Cutting a 15-site piece of the square lattice into fragments: lower bounds in the attractive Hubbard model

The sites, with one orbital each, lie on a square grid:

 1   2       3   4
 5   6   7   8   9
10  11  12  13
    14
    15

The 19 nearest-neighbour bonds are 1–2, 3–4, 5–6–7–8–9, 10–11–12–13, 14–15, 1–5, 2–6, 3–8, 4–9, 5–10, 6–11, 7–12, 8–13 and 11–14. The Hamiltonian is H = −Σ tᵢⱼhᵢⱼ + U Σ nᵢ↑nᵢ↓, where hᵢⱼ = Σσ (c†ᵢσ cⱼσ + h.c.) hops along a bond. The hopping tᵢⱼ is 0.5 on 10–11, and 1 on the other bonds, with U = −2.

We bound E₀, the lowest energy of this finite lattice model with 13 electrons, using interacting pieces of at most six sites.

Bounds are rounded outwards (lower ones down, upper ones up, after a tiny safety margin that can shift even round values). Gaps and percentages come from the printed numbers.

From above, the best determinant found gives −24.617 and a matrix-product state of bond dimension 200 gives E₀ ≤ −25.527, with a hopping energy of −17.7. For a lower bound, put xᵢ = nᵢ − 1 and qᵢ = xᵢ²/2. Since Σxᵢ = −2, the on-site terms equal −2Σqᵢ + 2, and any multiple μ(Σxᵢ + 2) can be subtracted. If H is cut into pieces, E₀ is at least the sum of their lowest eigenvalues, each taken over all electron numbers N and spins S (Anderson's bound).

Start with the bonds. Each term is shared equally among those of the 19 pieces that contain it. Here μ = −1.2, which leaves a constant of 4.4. Like pieces share a row.

piece | how many | N, S | energy ≥
−h₁₂ − (q₁ + q₂) + 0.6(x₁ + x₂) | 3 | 2, 0 | −2.562
−h₁₅ − q₁ − (2/3)q₅ + 0.6x₁ + 0.4x₅ | 3 | 2, 0 | −2.475
−h₂₆ − q₂ − 0.5q₆ + 0.6x₂ + 0.3x₆ | 5 | 2, 0 | −2.442
−h₅₆ − (2/3)q₅ − 0.5q₆ + 0.4x₅ + 0.3x₆ | 4 | 2, 0 | −2.317
−h₆,₁₁ − 0.5(q₆ + q₁₁) + 0.3(x₆ + x₁₁) | 1 | 2, 0 | −2.266
−h₇,₁₂ − (2/3)(q₇ + q₁₂) + 0.4(x₇ + x₁₂) | 1 | 2, 0 | −2.361
−0.5h₁₀,₁₁ − q₁₀ − 0.5q₁₁ + 0.6x₁₀ + 0.3x₁₁ | 1 | 0, 0 | −1.651
−h₁₄,₁₅ − q₁₄ − 2q₁₅ + 0.6x₁₄ + 1.2x₁₅ | 1 | 0, 0 | −3.301

So E₀ ≥ 4.4 − 3×2.562 − 3×2.475 − 5×2.442 − 4×2.317 − 2.266 − 2.361 − 1.651 − 3.301 = −41.768. The pieces' ground states disagree: ⟨q₁₁⟩ is 0.281 in {6, 11} but 0.500 in {10, 11} (the symmetry-averaged trial state has 0.299). Moving a little of a term to the piece where it contributes the higher energy raises the sum.

The next table tunes the shares, then adds a free-electron piece that spans the whole graph (its minimum is −Σ|one-electron levels|), and then lets overlapping pieces trade terms Sᵢ·Sⱼ, xᵢxⱼ and longer hops that cancel in the sum. Each entry has its own tuned μ. A piece that lies inside a larger one is dropped. A linking piece is a bond that those rings miss, with its neighbours if that makes at most six.

pieces | how many | sites in each | equal | tuned | free piece | trades | gap/hopping energy | seconds
bonds | 19 | 2 | −41.65 | −40.76 | −29.85 | −29.85 | 24% | 1.6
stars (a site and its neighbours) | 14 | 3–5 | −31.03 | −28.94 | −28.02 | −27.76 | 13% | 3.7
connected triples | 35 | 3 | −34.32 | −32.67 | −28.66 | −28.47 | 17% | 7.9
squares with linking pieces | 6 | 4–6 | −29.18 | −28.12 | −27.60 | −27.48 | 11% | 3.7
connected sets of four | 64 | 4 | −33.83 | −27.79 | −27.52 | −27.32 | 10% | 120
fused squares (joined in pairs where they share a bond) with linking pieces | 5 | 4–6 | −28.22 | −27.21 | −26.96 | −26.79 | 7.1% | 20

For the fused squares with linking pieces, the three steps remove 38%, 9% and 6% of the equal shares' gap. The connected sets of four end above the squares with linking pieces, although the latter have up to six sites.

Here is a whole certificate on the fused squares with linking pieces, with the shares from the column “free piece” rounded. Here μ = −0.2, which leaves a constant of 2.4. One piece is left with no terms. A piece's slack is its mean in the trial state less its bound.

piece | copies | N, S | energy ≥ | slack
−0.95(h₁₂ + h₁₅ + h₅,₁₀) − 0.7h₂₆ − 0.8h₅₆ − 0.15h₆,₁₁ − 0.3h₁₀,₁₁ − 2(q₁ + q₂ + q₅ + q₁₀) − q₆ + 0.1q₁₁ + 0.15x₁ + 0.2(x₂ + x₅ + x₁₀) + 0.05x₁₁ | 1 | 4, 0 | −7.921 | 0.240
−0.9(h₃₄ + h₄₉) − 0.65(h₃₈ + h₈₉) − 2(q₃ + q₄ + q₉) − 0.55q₈ + 0.1(x₃ + x₉) + 0.15x₄ − 0.05x₈ | 1 | 4, 0 | −5.488 | 0.190
−0.55h₆₇ − 0.3h₆,₁₁ − 0.6h₇₈ − 0.7h₇,₁₂ − 0.65h₈,₁₃ − 0.4h₁₁,₁₂ − 0.75h₁₂,₁₃ − q₆ − 2(q₇ + q₁₃) − 1.45q₈ − 0.05q₁₁ − 1.9q₁₂ + 0.15(x₆ + x₇ + x₈ + x₁₂ + x₁₃) + 0.1x₁₁ | 1 | 4, 0 | −6.815 | 0.495
−0.2h₆,₁₁ − 0.15h₁₀,₁₁ − 0.3h₁₁,₁₂ − 0.85h₁₁,₁₄ − 0.95h₁₄,₁₅ − 2.05q₁₁ − 0.1q₁₂ − 2(q₁₄ + q₁₅) + 0.2(x₁₄ + x₁₅) | 1 | tie, 6 to 8 electrons | −5.040 | 0.256
−0.05(h₁₂ + h₁₅ + h₅,₁₀ + h₁₀,₁₁ + h₁₄,₁₅) − 0.3(h₂₆ + h₇,₁₂ + h₁₁,₁₂) − 0.1(h₃₄ + h₄₉) − 0.35(h₃₈ + h₆,₁₁ + h₈₉ + h₈,₁₃) − 0.2h₅₆ − 0.45h₆₇ − 0.4h₇₈ − 0.15h₁₁,₁₄ − 0.25h₁₂,₁₃ + 0.05(x₁ + x₄ + x₆ + x₇ + x₁₁ + x₁₂ + x₁₃) + 0.1(x₃ + x₈ + x₉) | 1 | free | −4.174 | 0.328

So E₀ ≥ 2.4 − 7.921 − 5.488 − 6.815 − 5.040 − 4.174 = −27.038. The slacks add up to 1.509, which is this certificate's gap up to rounding, and 33% of that lies in the piece on {6, 7, 8, 11, 12, 13}. The best entry in the table of all the cuts gives −26.79 ≤ E₀ ≤ −25.527.